Zero-point energy of ⁷⁴Ge₂ from local energies

The ³Σ⁻ state of ⁷⁴Ge₂, not rotating and with electron spin ignored, is modelled in cm⁻¹ on the whole line by

H = −0.6568 d²/dx² + V, V = 33420y² − 1200y³ + 1100y⁴, y = 1 − e⁻ˣ < 1.

Here x = 1.2(r − 2.381) for a bond length r in Å, and the reduced mass 36.961 u gives the kinetic coefficient K = 0.6568. V was fitted to CCSD(T)/def2-TZVPP energies from 2.17 to 2.75 Å (rms error 0.2 cm⁻¹ about its unrounded minimum) and made to keep a single well outside that range; the rounded numbers define H.

Enclose the lowest eigenvalue E₀, and test the spectroscopic formulas for ⁷⁴Ge₂ against it. All claims are about this model, not about experiment.

Bounds, including any figure marked "at least", are rounded outwards (lower ones down, upper ones up). Slacks and percentages come from the printed numbers.

Expanding, V = 33420(x² − 1.036x³ + 0.6701x⁴ + …). Perturbation theory then gives levels Y₀₀ + ωₑ(v + ½) − ωₑxₑ(v + ½)², with ωₑ = 2√(0.6568·33420) = 296.3123757, ωₑxₑ = 0.6613357 and Dunham's constant Y₀₀ = 0.0108695.

A Morse curve D(y − η)² has levels (2v + 1)√(KD)(1 − η) − K(v + ½)². With D = 33094.9 and η = 2×10⁻⁵, V minus that curve is about −1.324×10⁻⁵ + 1.324y + 325.1y² − 1200y³ + 1100y⁴, which is at least −0.002 (lowest at y = −0.002). So

E₀ ≥ √(0.6568·33094.9)·0.99998 − 0.6568/4 − 0.002 ≥ 147.26.

For A = d/dx + W(y), H = K A†A + U with U = V − KW² + K(1 − y)dW/dy, so E₀ ≥ min U. A linear W repeats the Morse comparison. A term wy² in W would cancel the −1200y³ at w ≈ −4.05, and keeps U bounded below for |w| < √(1100/0.6568) = 40.9. Take

W = −0.51795 + 225.598y − 4.05y²,
U ≈ 147.9966 − 0.0006777y − 4.915y² + 0.1994y³ + 1089y⁴.

U has minima 147.9910 at y = −0.048 and 147.9910 at y = 0.047, so E₀ ≥ 147.991. That removes 99% of the Morse bound's slack. It is still 0.011 under the best upper bound below, 148.0016923. In an uncertified grid solution the discarded K⟨A†A⟩ accounts for under 10⁻⁵ cm⁻¹, and the rest is the mean of U above the bound.

From above, take φ = exp(−225.07x − 225.6e⁻ˣ). Integrating by parts, 451.2⟨yⁿ⁺¹⟩ = (1.06 − n)⟨yⁿ⟩ + n⟨yⁿ⁻¹⟩, so ⟨y⟩ = 0.002349, ⟨y²⟩ = 0.0022166245, ⟨y³⟩ = 5.796×10⁻⁶ and ⟨y⁴⟩ = 1.4713×10⁻⁵. The kinetic energy is 0.6568·225.07/2, and

E₀ ≤ ⟨H⟩ ≈ 73.912988 + 74.079590 − 0.006955 + 0.016185, at most 148.00181.

The local energy Hφ/φ ≈ 147.99 + 8.89y − 8.072y² − 1200y³ + 1100y⁴ has variance σ² = 0.10134. Also V ≥ 33090y², which puts E₁ above 440.7. Temple's inequality, E₀ ≥ ⟨H⟩ − σ²/(E₁ − ⟨H⟩), then lowers ⟨H⟩ by 0.10134/(440.7 − 148.00181) ≈ 0.000346, to E₀ ≥ 148.00146.

Now multiply φ by a polynomial F(y). Any positive ψ gives Barta's bound E₀ ≥ min Hψ/ψ, which is the factorization with W = −ψ′/ψ; a linear program chooses F for it. Temple's bound uses the F of lowest energy (Ritz's). Each slack is the distance below 148.0016923, relative to the anharmonic shift |E₀ − ωₑ/2| = 0.154.

degree ≤ | Barta | slack | Temple | slack | Ritz (upper) | time
0 | −14.46 | 105000% | 148.00146 | 0.15% | 148.00181 | 300 ms
2 | 47.90 | 65000% | 148.00147 | 0.14% | 148.00180 | 400 ms
4 | 48.80 | 64400% | 148.0016922 | 6.5×10⁻⁵% | 148.0016923 | 600 ms
6 | none better | – | 148.0016922 | 6.5×10⁻⁵% | 148.0016923 | 900 ms
8 | none better | – | 148.0016922 | 6.5×10⁻⁵% | 148.0016923 | 7.2 s

As x → ∞ (y → 1) the local energy tends to V(1) − Kp² = 33320 − 0.6568·225.07² = 48.80758168 for every F that is positive at y = 1, because φ decays faster than the true state. No Barta bound of this form can pass that value.

No Barta bound in the table passes Temple's for φ alone. For ⁷⁴Ge₂ the best enclosure is 148.0016922 ≤ E₀ ≤ 148.0016923 cm⁻¹. Hence ωₑ/2 = 148.156 is too high by at least 0.15, ωₑ/2 − ωₑxₑ/4 = 147.9909 is too low by at least 0.010 and ωₑ/2 − ωₑxₑ/4 + Y₀₀ = 148.0017234 is too high by at least 3.1×10⁻⁵.

Gaps and ratios use the printed bounds unless stated. Intermediate decimals and uncertified values are each rounded from full precision, but the tested formulas use the printed constants. The final lower bound is the table's at degree 4, and the worked certificates are lower rungs.